A moment hierarchy for spins 1 on a polyhedron of 16 triangles and 4 quadrilaterals

All 14 sites have spin s = 1. H = Σ J Sᵢ·Sⱼ over 32 bonds:
J = 1 on the path 1–2–…–14, 1–4, 1–6, 1–7, 2–7, 2–8, 3–8, 3–14, 4–12, 5–10, 5–11, 6–10, 7–9, 7–10, 8–13, 8–14, 9–13, 10–13, 11–13, 12–14
It has 4,782,969 states and 8 site symmetries. Enclose its ground-state energy E₀.

Bounds are rounded outwards (lower ones down, upper ones up). Gaps and percentages come from the printed bounds.

Luttinger–Tisza. As a matrix, J + diag(μ) ⪰ 0 for μ = 2.68 on {1,3,5,12}, 2.83 on {2,6,11,14}, 3.78 on {4}, 2.38 on {7,8,10,13} and 1.89 on {9}. Then H + ½Σ μSᵢ² is a sum of squares, and E₀ ≥ −½Σ μ s(s+1) = −½(4×2.68×2 + 4×2.83×2 + 3.78×2 + 4×2.38×2 + 1.89×2) ≥ −37.230. With s² instead, unentangled states have ⟨H⟩ ≥ −18.615.

Or split H into solvable pieces and their symmetry images, and add up the minima. S(A) sums the spins on the sites A:
  0.5 S₄·S(1,3,5,12) ≥ −0.5×1×(4 + 1) = −2.5
  0.5 S₁·S(2,4,6) ≥ −0.5×1×(3 + 1) = −2; likewise S₃·S(2,4,14), S₅·S(4,6,11) and S₁₂·S(4,11,14)
  0.25 S(1,2,7)² ≥ 0 [8 images]
  0.25 S(2,7,8)² ≥ 0; likewise S(6,7,10)², S(8,13,14)² and S(10,11,13)²
  0.25 S(7,8,9)² ≥ 0; likewise S(7,9,10)², S(8,9,13)² and S(9,10,13)²
Pairs in several pieces get their full J: 2×0.5 = 1 on 1–2, 1–4, 1–7, 2–7, 7–8, 7–9 (and pairs equivalent by symmetry). Subtract the squares' s(s+1) terms, 12×2 = 24. So E₀ ≥ −2.5 − 4×2 − 24 = −34.5. Luttinger–Tisza's optimum would make 0.5 S₄·S(1,3,5,12) ≈ −3.8, below its minimum.

From above, couple spins of sizes a and b to c (a ⊗ b → c), step by step. In a coupled state Sᵢ acts as gᵢS(A) (projection theorem), with g = 1 at first. Joining A to B adds the energy K times the product S(A)·S(B), where K = Σ J gᵢgⱼ over the bonds between them:
  Align S(3,12) to 2: g = 1/2.
  Align S(4,6,11) to 3: g = 1/3.
  Align S(7,13) to 2: g = 1/2.
  Align S(8,10) to 2: g = 1/2.
  S(4,6,11) with S₅, 3 ⊗ 1 → 2: product (6 − 12 − 2)/2 = −4, K = 3×1×(1/3) = 1, energy −4; g scales by (12 − 4)/6 = 4/3 and −1/3.
  S₂ with S(4,5,6,11), 1 ⊗ 2 → 3: product (12 − 2 − 6)/2 = 2, K = 0, energy 0; g scales by (2 + 2)/12 = 1/3 and 2/3.
  S₁ with S(2,4,5,6,11), 1 ⊗ 3 → 2: product (6 − 2 − 12)/2 = −4, K = 1×(1/3) + 2×1×(8/27) = 25/27, energy −100/27; g scales by (2 − 4)/6 = −1/3 and 4/3.
  S(1,2,4,5,6,11) with S₁₄, 2 ⊗ 1 → 3: product (12 − 6 − 2)/2 = 2, K = 0, energy 0; g scales by (6 + 2)/12 = 2/3 and 1/3.
  S(7,13) with S(8,10), 2 ⊗ 2 → 2: product (6 − 6 − 6)/2 = −3, K = 4×1×(1/2)×(1/2) = 1, energy −3; g scales by 1/2 and 1/2.
  S(7,8,10,13) with S₉, 2 ⊗ 1 → 1: product (2 − 6 − 2)/2 = −3, K = 4×1×(1/4) = 1, energy −3; g scales by (6 − 3)/2 = 3/2 and −1/2.
  S(1,2,4,5,6,11,14) with S(7,8,9,10,13), 3 ⊗ 1 → 2: product (6 − 12 − 2)/2 = −4, K = 1×(−2/9)×(3/8) + 2×1×(8/27)×(3/8) + 1×(−16/81)×(3/8) + 4×1×(64/243)×(3/8) + 2×1×(1/3)×(3/8) = 115/162, energy −230/81; g scales by (12 − 4)/6 = 4/3 and −1/3.
  S(1,2,4…11,13,14) with S(3,12), 2 ⊗ 2 → 0: product (0 − 6 − 6)/2 = −6, K = 1×(32/81)×(1/2) + 3×1×(256/729)×(1/2) + 2×1×(−1/8)×(1/2) + 2×1×(4/9)×(1/2) = 2029/1944, energy −2029/324.
So E₀ ≤ −4 − 100/27 − 2×3 − 230/81 − 2029/324 = −821/36, with S = 0.

Matrix-product states of spin 0 keeping 10, 30, 100 and 300 multiplets (4 s) certify E₀ ≤ −23.863, −24.401, −24.495 and −24.498. From below, minimize ⟨H⟩ over moments that obey ⟨O†O⟩ ≥ 0 for O in a growing span of operators, and two commutator conditions that any ground state meets. Quadratics are Sᵢ·Sⱼ, Sᵢ×Sⱼ and the symmetric traceless tensors SᵢᵃSⱼᵇ (also with i = j). Gaps are relative to the best trial energy, −24.498:
  the identity and the 14 spins, which is Luttinger–Tisza with the best μ (20 moments, <0.1 s): E₀ ≥ −37.183, gap 52%
  + quadratics on the 32 bonds (264 moments, 0.2 s): E₀ ≥ −25.665, gap 4.8%
  + quadratics on 76 pairs within distance 2 (626 moments, 0.9 s): E₀ ≥ −25.135, gap 2.6%
  + quadratics on all 91 pairs (636 moments, 1 s): E₀ ≥ −25.083, gap 2.4%
  + ⟨[H, Sᵢ·Sⱼ×Sₖ]⟩ = 0 (636 moments, 0.9 s): E₀ ≥ −25.064, gap 2.3%
  + ⟨[O†, [H, O]]⟩ ≥ 0 (636 moments, 4 s): E₀ ≥ −24.967, gap 1.9%
So −1.7834 ≤ E₀/14 ≤ −1.7498. Entanglement gains at least −18.615 + 24.498 = 5.883, and the enclosure's width, 0.469, is 8.0% of that.

The quadratics gain 12.1 in reaching −25.083. That bound falls to −26.160 (9% of the gain lost) without Sᵢ·Sⱼ, falls to −30.376 (44% of the gain lost) without Sᵢ×Sⱼ and falls to −25.086 (under 1% of the gain lost) without the tensors.

Uncertified mean ⟨Sᵢ·Sⱼ⟩ in the last relaxation (trial state in brackets), for 44 of the 91 pairs:
  distance 1: −1.235 (−1.245) on 8 pairs like 1–2, −1.175 (−1.175) on 4 pairs like 1–4, 0.063 (0.192) on 4 pairs like 1–7, −0.616 (−0.632) on 8 pairs like 2–7, −0.708 (−0.639) on 4 pairs like 7–8, −0.720 (−0.749) on 4 pairs like 7–9
  distance 2: 0.772 (0.799) on 4 pairs like 1–3
  distance 3: −0.805 (−0.831) on 8 pairs like 1–11
The pieces' gap of 41% arises as the trial state's unrounded correlations give 0.5 S₄·S(1,3,5,12) ≈ −2.35 against −2.5, 0.5 S₁·S(2,4,6) ≈ −1.83 against −2, 0.25 S(1,2,7)² ≈ 0.66 against 0, 0.25 S(2,7,8)² ≈ 0.55 against 0 and 0.25 S(7,8,9)² ≈ 0.43 against 0.

With ⟨H⟩ at most the trial energy, quadratics and commutators certify that in any ground state ⟨Sᵢ·Sⱼ⟩, averaged over the 4 pairs like 1–7, is in [−0.383, 0.417], which leaves its sign open. Likewise S(S+1) ≤ 2.7, so the total spin is at most 1.